Zero-point energy of ²⁰⁵Tl¹²⁷I from local energies

The ¹Σ⁺ state of ²⁰⁵Tl¹²⁷I, not rotating, is modelled in cm⁻¹ on the whole line by

H = −0.3097 d²/dx² + V, V = 17340y² + 700y³ + 1600y⁴, y = 1 − e⁻ˣ < 1.

Here x = 1.2(r − 2.861) for a bond length r in Å, and the reduced mass 78.379 u gives the kinetic coefficient K = 0.3097. V was fitted to CCSD(T)/def2-TZVPP energies from 2.63 to 3.24 Å (rms error 0.7 cm⁻¹ about its unrounded minimum) and made to keep a single well outside that range; the rounded numbers define H.

Enclose the lowest eigenvalue E₀, and test the spectroscopic formulas for ²⁰⁵Tl¹²⁷I against it. All claims are about this model, not about experiment.

Bounds, including any figure marked "at least", are rounded outwards (lower ones down, upper ones up). Slacks and percentages come from the printed numbers.

Expanding, V = 17340(x² − 0.9596x³ + 0.6151x⁴ + …). Perturbation theory then gives levels Y₀₀ + ωₑ(v + ½) − ωₑxₑ(v + ½)², with ωₑ = 2√(0.3097·17340) = 146.5632696, ωₑxₑ = 0.2490278 and Dunham's constant Y₀₀ = 0.0090431.

A Morse curve D(y − η)² has levels (2v + 1)√(KD)(1 − η) − K(v + ½)². With D = 17271.6 and η = −5.2×10⁻⁵, V minus that curve is about −4.67×10⁻⁵ − 1.796y + 68.4y² + 700y³ + 1600y⁴, which is at least −0.0106 (lowest at y = 0.011). So

E₀ ≥ √(0.3097·17271.6)·1.000052 − 0.3097/4 − 0.0106 ≥ 73.052.

For A = d/dx + W(y), H = K A†A + U with U = V − KW² + K(1 − y)dW/dy, so E₀ ≥ min U. A linear W repeats the Morse comparison. A term wy² in W would cancel the 700y³ at w ≈ 4.78, and keeps U bounded below for |w| < √(1600/0.3097) = 71.9. Take

W = −0.47983 + 236.66y + 4.77y²,
U ≈ 73.2223 − 0.002126y − 7.201y² + 0.779y³ + 1593y⁴.

U has minima 73.2142 at y = −0.048 and 73.2141 at y = 0.047, so E₀ ≥ 73.214. That removes 92% of the Morse bound's slack. It is still 0.014 under the best upper bound below, 73.22838420. In an uncertified grid solution the discarded K⟨A†A⟩ accounts for under 10⁻⁵ cm⁻¹, and the rest is the mean of U above the bound.

From above, take φ = exp(−236.23x − 236.7e⁻ˣ). Integrating by parts, 473.4⟨yⁿ⁺¹⟩ = (0.94 − n)⟨yⁿ⟩ + n⟨yⁿ⁻¹⟩, so ⟨y⟩ = 0.001986, ⟨y²⟩ = 0.00211212687, ⟨y³⟩ = 3.6595×10⁻⁶ and ⟨y⁴⟩ = 1.33689×10⁻⁵. The kinetic energy is 0.3097·236.23/2, and

E₀ ≤ ⟨H⟩ ≈ 36.5802155 + 36.6242800 + 0.0025617 + 0.0213903, at most 73.228448.

The local energy Hφ/φ ≈ 73.2376 − 4.398y − 11.53y² + 700y³ + 1600y⁴ has variance σ² = 0.026943. Also V ≥ 17280(y + 0.0001)² − 0.1, which puts E₁ above 218.6. Temple's inequality, E₀ ≥ ⟨H⟩ − σ²/(E₁ − ⟨H⟩), then lowers ⟨H⟩ by 0.026943/(218.6 − 73.228448) ≈ 0.0001853, to E₀ ≥ 73.228262.

Now multiply φ by a polynomial F(y). Any positive ψ gives Barta's bound E₀ ≥ min Hψ/ψ, which is the factorization with W = −ψ′/ψ; a linear program chooses F for it. Temple's bound uses the F of lowest energy (Ritz's). Each slack is the distance below 73.22838420, relative to the anharmonic shift |E₀ − ωₑ/2| = 0.0533.

degree ≤ | Barta | slack | Temple | slack | Ritz (upper) | time
0 | 67.249 | 11200% | 73.228262 | 0.23% | 73.228448 | 200 ms
2 | 73.082 | 275% | 73.22826 | 0.23% | 73.228447 | 400 ms
4 | 73.205 | 44% | 73.22838406 | 0.00026% | 73.22838423 | 500 ms
6 | 73.22786 | 0.98% | 73.22838419 | 1.9×10⁻⁵% | 73.22838420 | 800 ms
8 | 73.2283798 | 0.0083% | 73.22838419 | 1.9×10⁻⁵% | 73.22838420 | 1.3 s

Barta's certificate for degree ≤ 6 is F = 1 + 0.010034y + 0.01595y² − 1.5668y³ − 3.933y⁴ − 2.71y⁵ + 8.82y⁶. Its local energy dips to 73.227879 at y = −0.088, 73.227870 at y = −0.006, 73.227864 at y = 0.072, 100 at y = 0.735 and 1808 at y = 0.862, while φ has an rms width of 0.046 in y. Sturm's theorem shows that neither F nor (H − 73.22786)(Fφ)/φ has a root with y ≤ 1.

Barta's bound passes Temple's for φ alone at degree 8. For ²⁰⁵Tl¹²⁷I the best enclosure is 73.22838419 ≤ E₀ ≤ 73.22838420 cm⁻¹. Hence ωₑ/2 = 73.2816 is too high by at least 0.053, ωₑ/2 − ωₑxₑ/4 = 73.21938 is too low by at least 0.0090 and ωₑ/2 − ωₑxₑ/4 + Y₀₀ = 73.2284210 is too high by at least 3.6×10⁻⁵.

Gaps and ratios use the printed bounds unless stated. Intermediate decimals and uncertified values are each rounded from full precision, but the tested formulas use the printed constants. The final lower bound is the table's at degree 6, and the worked certificates are lower rungs.